Temple's bound with a proved gap for an 11-site piece of the triangular lattice in the Hubbard model

The sites, with one orbital each, lie on a triangular grid:

   1   2   3   4
 5           6   7
   8   9  10
        11

The 14 nearest-neighbour bonds are 1–2–3–4, 6–7, 8–9–10–11, 1–5, 3–6, 4–6, 4–7, 5–8, 6–10 and 9–11. The Hamiltonian is H = −Σ tᵢⱼhᵢⱼ + U Σ nᵢ↑nᵢ↓, where hᵢⱼ = Σσ (c†ᵢσ cⱼσ + h.c.) hops along a bond. The hopping tᵢⱼ is 0.5 on 1–5, and 1 on the other bonds, with U = 2.

With six electrons and total spin 1, this finite lattice model has 13,068 multiplets, with energies E₀ ≤ E₁ ≤ …. We bound E₀ from both sides, using only products of the Hamiltonian with vectors.

Bounds are rounded outwards: lower ones (including Temple's ρ) down, and upper ones (the mean energies) up. Differences and percentages come from the printed numbers.

Temple's inequality says that a state with mean energy m and variance σ² gives E₀ ≥ m − σ²/(ρ − m), provided that m < ρ ≤ E₁. It follows from ⟨(H − E₀)(H − ρ)⟩ ≥ 0. A Ritz value for E₁ is an upper bound, so it can't serve as ρ. But the repulsion is positive, so no level Eⱼ falls as U grows, and at U = 0 all are known. The one-electron levels are −2.8529, −2.1383, −1.3939, −0.8975, −0.0503, 0.3465, 0.6811, 1.0562, 1.5279, 1.6612 and 2.0600. Listing their occupations from the lowest up, the free triplets begin:

level | occupations | energy
E₀ | 2211 | −12.2738
E₁ | 2121 | −11.5294
E₂ | 22101 | −11.4266
E₃ | 2112 | −11.0330
E₄ | 221001 | −11.0298
E₅ | 22011 | −10.9302
E₆ | 1221 | −10.8148
E₇ | 2210001 | −10.6952
E₈ | 21201 | −10.6822
E₉ | 220101 | −10.5334

The free E₁ gives ρ = −11.530, but at U = 2 the best trial state has m = −11.1707325, which is above it. So start from E₉ ≥ −10.534 and raise U in steps, with the start and the steps planned from the numerical low spectrum up to the final U. Eⱼ ≥ x means that at most j levels lie below x, so finding i of them in a window under x leaves at most j − i below the window, there and at all larger U. Residuals verify each value to 10⁻⁴ (0.5 s in all, without the planning).

U | known | eigenvalues found below that | conclusion
0.15 | E₉ ≥ −10.534 | −10.5696, −10.5817 | E₇ ≥ −10.582
0.3 | E₇ ≥ −10.582 | −10.5935 | E₆ ≥ −10.594
0.45 | E₆ ≥ −10.594 | −10.6084, −10.6930, −10.7203 | E₃ ≥ −10.721
1.1 | E₃ ≥ −10.721 | −10.7404, −10.8231 | E₁ ≥ −10.824

So ρ = −10.824 is valid at U = 2, whereas such a chain from E₆ or E₇ is estimated to end near −11.03 or −10.94. The trial states are Lanczos vectors grown from the free ground triplet, which has Σ⟨nᵢ↑nᵢ↓⟩ = 0.0016 + 0.0213 + 0.0657 + 0.0855 + 0.0100 + 0.1009 + 0.0405 + 0.0567 + 0.1242 + 0.1001 + 0.0782 = 0.6847, and so m ≈ −12.2738 + 2×0.6847. The tridiagonal matrix begins with −10.90, −3.69, −1.97, −0.79, −2.57 on its diagonal and 1.32, 2.24, 5.06, 4.50 beside it. Lehmann's bound is Temple's for the vector of the same Krylov space that makes it highest. Widths are shares of the 0.266 that m gains in all.

Lanczos steps | m ≥ E₀ | σ² | ρ − m | Temple | width | Lehmann | width
0 | −10.9044 | 1.75 | 0.0804 | −32.7 | 8194% | −32.7 | 8194%
1 | −11.139 | 0.153 | 0.315 | −11.63 | 185% | −11.59 | 170%
2 | −11.157 | 0.0535 | 0.333 | −11.32 | 61% | −11.28 | 46%
3 | −11.16499 | 0.0198 | 0.34099 | −11.224 | 22% | −11.203 | 14%
4 | −11.168 | 0.0109 | 0.344 | −11.200 | 12% | −11.185 | 6.4%
6 | −11.1704 | 0.00162 | 0.3464 | −11.1751 | 1.8% | −11.1731 | 1.0%
8 | −11.1706896 | 0.0001943 | 0.3466896 | −11.17126 | 0.21% | −11.17104 | 0.13%
10 | −11.170724 | 0.000038 | 0.346724 | −11.17084 | 0.044% | −11.170785 | 0.023%
12 | −11.1707325 | 0.000012 | 0.3467325 | −11.170768 | 0.013% | −11.170748 | 0.0058%

Taking E₀ ≈ −11.1707325, after one step the upper bound is off by 0.032 and Temple's by 0.46. The inequality allows the admixed states to sit at ρ, 0.347 above E₀, while their typical excitation energy σ²/(m − E₀) is 0.153/0.032 ≈ 4.8. The numerical E₁ ≈ −10.377 in place of ρ would narrow Temple's last bracket by a factor of 2.29. Temple's last bound is −11.170768, and Lehmann's best gives −11.170748 ≤ E₀ ≤ −11.1707325. This triplet is nondegenerate, with the next at least 0.3467325 higher.